Casimir inequalities for a spin-½ Heisenberg strip with four sites and one triangle per cell

Each cell n ∈ ℤ has spins aₙ, bₙ, cₙ and dₙ of length ½ (ħ = 1), and

H = Σₙ [aₙ·bₙ + 2 (aₙ·cₙ + bₙ·cₙ + dₙ·dₙ₊₁) + cₙ·dₙ].

Bound the ground-state energy per cell, e, in exact rationals by adding angular momenta.

Bounds and percentage ranges are rounded outwards (lower ends down, upper ends up). The gap and percentages come from the printed bounds.

Averaged over n, let x = ⟨aₙ·bₙ⟩, y = ⟨aₙ·cₙ + bₙ·cₙ⟩/2, z = ⟨cₙ·dₙ⟩ and u = ⟨dₙ·dₙ₊₁⟩, so that e = x + 4y + z + 2u. A block here is two groups of spins, with one coupling inside each and one between them. The pairs in a group of total length A add up to [A(A + 1) − Σs(s + 1)]/2, and groups of lengths A ≥ B have a scalar product in [−B(A + 1), AB]. A block's lowest level, averaged over its images under the lattice's symmetries, is a linear inequality on the means, and a linear program combines these.

Single bonds give x ≥ −3/4, y ≥ −3/4, z ≥ −3/4 and u ≥ −3/4, so e ≥ −3/4 − 3 − 3/4 − 3/2 = −6.

Blocks of three spins:
- (a₁ + b₁ + c₁)² ≥ 3/4 (spin ½ or more) puts its three pairs' sum at or above (3/4 − 3×3/4)/2, so x + 2y ≥ −3/4 (the last optimum had −9/4).
- c₁·(a₁ + b₁) ≥ −½×(1 + 1), so y ≥ −1/2 (was −3/4).
- d₂·(d₁ + c₂) ≥ −½×(1 + 1), so z + u ≥ −1 (was −3/2).
- d₂·(d₁ + d₃) ≥ −½×(1 + 1), so u ≥ −1/2 (was −3/4).
Then e = (x + 2y) + 2y + (z + u) + u ≥ −3/4 − 1 − 1 − 1/2 = −13/4 = −3.25. An optimal point is x = 1/4, y = −1/2, z = −1/2, u = −1/2.

Blocks of four spins:
- d₂·(d₁ + c₂ + d₃) ≥ −½×(3/2 + 1), so z + 2u ≥ −5/4 (was −3/2).
Then e = (x + 2y) + 2y + (z + 2u) ≥ −3/4 − 1 − 5/4 = −3. An optimal point is x = 1/4, y = −1/2, z = −1/4, u = −1/2. Such blocks of five or six gain nothing in x, y, z and u alone.

All two-group blocks of up to six among nine consecutive spins (ordered a₁, b₁, c₁, d₁, a₂, …), with 18 unknowns, stay at −3.

From above, take products of blocks in which two groups at full length are coupled to their least total spin. The projection theorem gives the moments, and a bond between blocks has their product. Periods of 1 and 2 cells were searched.
- Single spins, repeated every two cells: point a₁, b₁, d₁, c₂ up and c₁, a₂, b₂, d₂ down. Then x = 1/4, y = −1/4, z = −1/4 and u = −1/4, so e ≤ −3/2 = −1.5.
- Pairs, repeated every two cells: couple b₁ with c₁ to a singlet, so that ⟨b₁·c₁⟩ = −3/4; likewise d₁ with d₂; likewise b₂ with c₂; point a₁, a₂ up. Then x = 0, y = (−2×3/4 + 2×0)/4 = −3/8, z = 0 and u = (−3/4 + 0)/2 = −3/8, so e ≤ −9/4 = −2.25.
- Up to five spins, repeated every two cells: couple a₁ + b₁ (spin 1) with c₁ to total spin ½, pointing up, so that, for example, ⟨a₁·c₁⟩ = −1/2, ⟨aᶻ₁⟩ = 1/3 and ⟨cᶻ₁⟩ = −1/6; likewise a₂ + b₂ with c₂, pointing up; couple d₁ with d₂ to a singlet, so that ⟨d₁·d₂⟩ = −3/4. Then x = 1/4, y = −1/2, z = 0 and u = (−3/4 + 0)/2 = −3/8, so e ≤ −5/2 = −2.5.

Numerically, locally translation-invariant density matrices on 11 spins certify e ≥ −2.811 (1 s for the best cluster tried), and a matrix-product state of bond dimension 32 certifies e ≤ −2.719 (2 s). The gap between the rational bounds −3 and −5/2 is 0.500, about 18% of |e| ≈ 2.719. By the numerical bounds, the rational lower bound's own error is 37 to 57% of that gap.

The matrix-product state has x = 0.2500, y = −0.4926, z = −0.1433 and u = −0.4278 (uncertified). Its excess over −3, which includes its own error, is the sum of each inequality's slack times its multiplier:

inequality | slack | multiplier | product
x + 2y ≥ −3/4 | 0.0148 | 1 | 0.0148
y ≥ −1/2 | 0.0074 | 2 | 0.0148
z + 2u ≥ −5/4 | 0.2511 | 1 | 0.2511

These products, from the rounded means, add up to 0.2807.

With coupling J on the y and u bonds, e = x + 2Jy + z + Ju. Other blocks then matter too:
- c₁·(b₁ + d₁) ≥ −½×(1 + 1), so y + z ≥ −1.
- c₁·(a₁ + b₁ + d₁) ≥ −½×(3/2 + 1), so 2y + z ≥ −5/4.

J | optimal x, y, z, u | e ≥
0 to 1 | −3/4, 0, −3/4, −1/4 | −3/2 − (1/4)J
1 to 4/3 | −1/4, −1/4, −3/4, −1/4 | −1 − (3/4)J
4/3 to 4 | 1/4, −1/2, −1/4, −1/2 | −(3/2)J